Delsarte–Yudin and Cohn–Woo three-point bounds for 45 particles on the sphere S⁴ with the Coulomb repulsion 1/r

N = 45 classical particles lie on the unit sphere in ℝ⁵, and r is the chord between two. The energy E sums 1/r over all 990 pairs, and E₀ is its minimum.

Bounds are rounded outwards (lower ones down, upper ones up). The percentages that pairs and triples leave or close come from the printed bounds.

With t = x·y = 1 − r²/2, a pair has f(t) = 1/(2 − 2t)^(1/2). The zonal polynomials of S⁴ are P₁ = t, P₂ = (5t² − 1)/4, P₃ = (7t³ − 3t)/4, P₄ = (21t⁴ − 14t² + 1)/8, P₅ = (33t⁵ − 30t³ + 5t)/8, P₆ = (429t⁶ − 495t⁴ + 135t² − 5)/64, … By the addition theorem, each structure factor S_k = 1 + (2/45) Σ_pairs P_k(t) is a sum of squares. For h = Σ c_k P_k,
E = 1012.5 c₀ − 22.5 h(1) + Σ_pairs (f − h) + 22.5 Σ_(k≥1) c_k S_k,
so E₀ ≥ 1012.5 c₀ − 22.5 h(1) if h ≤ f and c₁, c₂, … ≥ 0.

Where should h touch f? The uniform moments are ⟨t^j⟩ = 0, 1/5, 0, 3/35, 0, 1/21, … If S₁ to S_m vanished, a particle's 44 partners would have Σ t^j = 45⟨t^j⟩ − 1 = −1, 8, −1, 20/7, −1, 8/7, … up to j = m. Rule m, the Gauss or Radau quadrature for these sums, puts w partners at each root t of a polynomial. As f's derivatives are nonnegative, its Hermite interpolant there is an h ≤ f. Each has c_k ≥ 0, and proves E₀ ≥ 22.5 Σ w f. The last column is the rule's own 1 + Σ w P_(m+1)(t), which no real configuration can make negative. All entries are calculated from the unrounded t and w.
m | polynomial | t (w) | f(t) | lower bound | S_(m+1)
1 | 44t + 1 | −0.023 (44) | 0.6992 | 692.2 | −10
2 | (t + 1)(43t − 7) | −1 (7.02), 0.163 (36.98) | 0.5000, 0.7728 | 721.9 | −10
3 | 39t² + 4t − 7 | −0.478 (20.53), 0.375 (23.47) | 0.5816, 0.8948 | 741.18 | −3.5
4 | (t + 1)(49t² − 6t − 7) | −1 (1.88), −0.322 (23.29), 0.444 (18.84) | 0.5000, 0.6151, 0.9484 | 745.34 | −2.6
5 | 35t³ + 14t² − 11t − 2 | −0.725 (7.12), −0.162 (21.26), 0.487 (15.62) | 0.5384, 0.6560, 0.9870 | 746.942 | 0.66
At m = 6 the rule needs w = −1.5 at t = −1. Rule 5 has S₇ = 3.9, S₈ = 1.3, S₉ = −1.2, S₁₀ = 1.1, S₁₁ = 1.4. Imposing S_k ≥ 0 up to k = 20 gives 747.079.

For an explicit h of degree 5, round the nodes to −0.7, −0.7, −0.2, −0.2, 0.5, 0.5 (doubled where h is tangent). Calculated unrounded and shown to 6 decimals, f's divided differences are
order 0: 0.542326, 0.542326, 0.645497, 0.645497, 1, 1
order 1: 0.159508, 0.206342, 0.268957, 0.506433, 1
order 2: 0.093669, 0.12523, 0.339251, 0.705096
order 3: 0.063122, 0.17835, 0.522637
order 4: 0.096024, 0.286905
order 5: 0.159068
h = 0.542326 + 0.159508(t + 0.7) + 0.093669(t + 0.7)² + 0.063122(t + 0.7)²(t + 0.2) + 0.096024(t + 0.7)²(t + 0.2)² + 0.159068(t + 0.7)²(t + 0.2)²(t − 0.5)
= 0.706388 + 0.346521t + 0.252723t² + 0.266187t³ + 0.302812t⁴ + 0.159068t⁵
= 0.782888 + 0.498475 P₁ + 0.363678 P₂ + 0.23474 P₃ + 0.115357 P₄ + 0.038562 P₅.
Here f − h = (t + 0.7)²(t + 0.2)²(t − 0.5)² f⁽⁶⁾(ξ)/720 ≥ 0, h(1) = 2.0337 and E₀ ≥ 746.91.

Could real particles follow rule 5? Call its shells A, B, C. The polynomials ℓ_a = Σ ℓ_ak P_k that are 1 on shell a and 0 on the others are 0.1777 − 0.4763 P₁ + 1.173 P₂, 0.4185 − 0.6519 P₁ − 2.1908 P₂, 0.4038 + 1.1282 P₁ + 1.0178 P₂. Sums of their products would be uniform averages, so a pair in shell c, at t, would carry 45 Σ ℓ_ak ℓ_bk P_k(t)/n_k − ℓ_a(1)δ_bc − ℓ_b(1)δ_ac triangles with the other sides a and b, where n_k = 1, 5, 14 counts harmonics. The table uses the unrounded t and ℓ, and takes each triangle on one of its sides.
ab on c | Gram determinant | count
AA on A | −1.338 | −0.009
AB on A | −0.247 | 0.385
AC on A | 0.224 | 5.745
BB on A | 0.384 | 11.386
BC on A | 0.326 | 9.488
CC on A | −0.343 | 0.388
BB on B | 0.913 | 8.761
BC on B | 0.736 | 7.684
CC on B | 0.423 | 4.759
CC on C | 0.52 | 7.968
The count is negative for AA on A. The count is positive, although a negative determinant forbids the triangle, for AB on A and CC on A.

For three distinct particles x, y, z let u = x·y, v = x·z, p = y·z − uv and q = (1 − u²)(1 − v²). The zonal polynomials of the azimuths about x become Q₀ = 1, Q₁ = p, Q₂ = (4p² − q)/3, Q₃ = 2p³ − pq, Q₄ = (16p⁴ − 12p²q + q²)/5, Q₅ = (16p⁵ − 16p³q + 3pq²)/3, … Averaged over triples, M_k[i, j] = 43⟨u^i v^j Q_k⟩ + ⟨u^(i+j) (1 − u²)^k⟩ is positive semidefinite, by the same addition theorem, and the Gram determinant requires q ≥ p². A semidefinite program adds this up to total degree D, and interval arithmetic verifies its bound.
D | moments | nearest shells t (w) with w > 0.06, uncertified | lower bound | seconds
10 | 66 | −0.77 (4.8), −0.42 (7.4), −0.09 (16.8), 0.49 (15) | no gain | 0.7
12 | 101 | −0.77 (5), −0.4 (7.8), −0.09 (16.2), 0.11 (0.1), 0.49 (14.9) | 747.082 | 0.9
14 | 146 | …, −0.44 (3.4), −0.32 (5.8), −0.08 (14.6), 0.26 (0.4), 0.5 (14.7) | 747.104 | 2.2
16 | 203 | …, −0.4 (7), −0.17 (9.6), −0.003 (7.5), 0.29 (0.3), 0.5 (14.5) | 747.140 | 24

The best of 1000 numerical descents has, numerically, 23 kinds of site, with t from −0.886 to 0.618. Its verified energy gives 747.140 ≤ E₀ ≤ 747.460. Random positions average 792.00, so the correlation energy (the amount that the upper bound saves) is 44.54. Pairs alone leave 0.86% of the correlation energy. Triples close 0% of that at D = 10, 0.8% at D = 12, 6.6% at D = 14 and 16.0% at D = 16, leaving 0.72%.

At D = 16 the gain over pairs (uncertified) falls to 93% without q ≥ p², 94% without M₀, 20% without M₁, 25% without M₂, 17% without M₃, 71% without M₄ and 48% without M₅. These tests don't cover the other constraints. S₁ to S₉ are 0, 0, 0, 0.0034, 0, 1.1, 3.1, 1.1, 0.15 in the relaxed optimum (where 0 means under 10⁻⁴) and 5.6×10⁻⁸, 1.6×10⁻⁵, 0.0015, 0.0084, 0.027, 1.4, 2.7, 0.74, 0.44 in the trial. On the trial, the certificate's slack comes from penalized triangles (28%), M₅ (23%), M₂ (14%), M₃ (13%), M₄ (12%) and smaller terms (10%). No pair's slack can exceed the gap, so interval bounds on it show that a ground state has every r ≥ 0.33.